Free energy of the face-cubic antiferromagnet on the edge-decorated triangular lattice

The infinite edge-decorated triangular lattice has sites A, B, C and D in each cell (x,y). The bonds are A–B, A–B(−1,0), B–C, B–C(1,−1), B–D, B–D(0,−1) and their translates, where a bare letter means cell 0. Each site has a unit vector along one of the axes X, Y, Z or their opposites x, y, z, and cᵢⱼ is the scalar product of two of them. The Boltzmann weight has a factor (2/5)^cᵢⱼ for each bond. Z sums these weights on a box of N sites with free boundaries. Bound p = lim (ln Z)/N, which is −βf per site.

Bounds are rounded outwards (lower ones down, upper ones up), and the gaps between them come from the printed numbers.

Give the states X, Y, Z, x, y, z independent probabilities (1/8, 1/8, 1/32, 1/8, 1/8, 15/32) on A, C and D; (8/119, 8/119, 86/119, 8/119, 8/119, 1/119) on B. By Gibbs–Bogoliubov, p is at least any state's entropy plus its mean log weight, here 1.3776 − (15/32) ln(2/5), so p ≥ 1.8071.

Order the sites by y, then x, then letter, and write the weight as a product of one factor W per site, which depends on that site and on a few earlier ones, its shield. Summing over the last site turns its W into a number R(shield), and so on backwards, so each site multiplies Z by between min R and max R. Moving a positive factor from some sites in one W to their translates in another leaves p unchanged, and can make R more even. Each site is numbered 0, and its shield 1, 2, … is the first k of its list, but always includes those before the semicolon, with which it interacts.
A: B(−1,0); C(1,−1), D(0,−1), D(−1,0), C(2,−1), D(1,−1)
B: A, C(1,−1), D(0,−1); D(−1,0), C(2,−1), D(1,−1)
C: B; D(−1,0), C(−1,0), D(−2,0), C(2,−1), D(1,−1)
D: B; C, D(−1,0), C(2,−1), D(1,−1), C(3,−1)
Shield states are listed up to rotations and reflections of all the spins together.

With nothing moved, only the sites that interact with site 0 matter.
A: W = (2/5)^c₀₁, and R = 2/5 + 4 + 5/2 = 69/10 always.
B: W = (2/5)^(c₀₁ + c₀₂ + c₀₃), so R(XXX) = 0.06 + 4 + 15.63 = 19.69, R(XXY) = R(XYX) = R(XYY) = 0.16 + 0.40 + 2 + 6.25 + 2.50 = 11.31, R(XYZ) = 3×0.400 + 3×2.500 = 8.700, and otherwise R = 6.900.
C: W = (2/5)^c₀₁, and R = 2/5 + 4 + 5/2 = 69/10 always.
D: W = (2/5)^c₀₁, and R = 2/5 + 4 + 5/2 = 69/10 always.
Hence, rounding outwards, 69/10 × 6.900 × 69/10 × 69/10 ≤ e^(4p) ≤ 69/10 × 19.69 × 69/10 × 69/10, and 1.931 ≤ p ≤ 2.194.

At k = 2, move factors from 1,2 of B to 0,2 of A and 2,3 of B to 0,2 of C.
A: W = (2/5)^c₀₁ · (9/7)^c₀₂, so R(XX) = 18/35 + 4 + 35/18 = 4069/630, R(XY) = 2/5 + 9/7 + 2 + 5/2 + 7/9 = 4387/630, R(Xx) = 14/45 + 4 + 45/14 = 4741/630.
B: W = (2/5)^(c₀₁ + c₀₂ + c₀₃) · (7/9)^(c₁₂ + c₂₃), so R(XXX) = 0.039 + 4×0.605 + 9.452 ≈ 11.91, R(XXY) = R(XYY) = 8.797, R(XXx) = R(XYx) = R(Xxx) = 0.400 + 4 + 2.500 = 6.900, R(XYX) = 11.31, R(XYZ) = 8.700, R(XYy) = R(XxY) = 8.871, R(XxX) = 11.41.
C: W = (2/5)^c₀₁ · (9/7)^c₀₂, so R(XX) = 18/35 + 4 + 35/18 = 4069/630, R(XY) = 2/5 + 9/7 + 2 + 5/2 + 7/9 = 4387/630, R(Xx) = 14/45 + 4 + 45/14 = 4741/630.
D: W = (2/5)^c₀₁, and R = 2/5 + 4 + 5/2 = 69/10 always.
Hence, rounding outwards, 4069/630 × 6.900 × 4069/630 × 69/10 ≤ e^(4p) ≤ 4741/630 × 11.92 × 4741/630 × 69/10, and 1.898 ≤ p ≤ 2.112.

At k = 3, move factors from 1,2 of B to 0,2 of A; 1,3 of B to 0,3 of A and 2,3 of B to 0,2 of C.
A: W = (2/5)^c₀₁ · (9/7)^(c₀₂ + c₀₃), so R(XXX) = 0.6612 + 4 + 1.5123 ≈ 6.174, R(XXY) = R(XYX) = 6.522, R(XXx) = R(XYy) = R(XxX) = 6.900, R(XYY) = 7.158, R(XYZ) = 7.027, R(XYx) = R(XxY) = 7.589, R(Xxx) = 0.242 + 4 + 4.133 = 8.375.
B: W = (2/5)^(c₀₁ + c₀₂ + c₀₃) · (7/9)^(c₁₂ + c₁₃ + c₂₃), so R(XXX) = 0.0301 + 4×0.4705 + 7.3517 ≈ 9.264, R(XXY) = R(XYX) = R(XYY) = 0.1244 + 0.3111 + 2×0.7778 + 4.8611 + 1.9444 ≈ 8.797, R(XYZ) = 3×0.400 + 3×2.500 = 8.700, and otherwise R = 8.871.
C: W = (2/5)^c₀₁ · (9/7)^c₀₂, so R(XXX) = R(XXY) = R(XXx) = 18/35 + 4 + 35/18 = 4069/630, R(XxX) = R(XxY) = R(Xxx) = 14/45 + 4 + 45/14 = 4741/630, and otherwise R = 4387/630.
D: W = (2/5)^c₀₁, and R = 2/5 + 4 + 5/2 = 69/10 always.
Hence, rounding outwards, 6.173 × 8.700 × 4069/630 × 69/10 ≤ e^(4p) ≤ 8.375 × 9.264 × 4741/630 × 69/10, and 1.945 ≤ p ≤ 2.076.

Next, arbitrary moved factors are optimized for each side separately, the lower one by a local search. The upper bound is then the Markov entropy decomposition, which replaces the entropy per site by that of a site given its shield. Gaps are relative to Δ = p − 1.7918, the gain over uniformly random states, which is 0.211 at the midpoint of the best bounds.
k | shield states | p ≥ | p ≤ | gap/Δ | time
1 | 14 | 1.931 | 2.194 | 125% | 0.2 s
2 | 20 | 1.931 | 2.105 | 82% | 0.2 s
3 | 44 | 1.966 | 2.051 | 40% | 0.3 s
4 | 192 | 1.976 | 2.033 | 27% | 1 s
5 | 944 | 1.980 | 2.027 | 22% | 14 s
6 | 4,992 | 1.9983 | 2.0074 | 4.3% | 19 s

The Bethe approximation, 2.0014, is not excluded by the bounds. At k = 4, the upper bound is 2.194 with nothing moved, no better with one-site factors, 2.034 with pairs and 2.033 with triples, as with all factors.

The local distribution that attains the k = 6 upper bound has, uncertified, ⟨cᵢⱼ⟩ = −0.328, against −0.313 in the product state. With the weight (2/5)^(cᵢⱼ) changed to w^(cᵢⱼ), the bounds on p are these.
w | product state ≥ | k = 4 ≥ | k = 4 ≤
1/6 | 2.767 | 2.768 | 2.839
1/4 | 2.250 | 2.259 | 2.395
1/3 | 1.942 | 2.050 | 2.151
2/5 | 1.807 | 1.976 | 2.033
1/2 | 1.791 | 1.901 | 1.924
3/5 | 1.791 | 1.8528 | 1.8615
3/4 | 1.791 | 1.8117 | 1.8132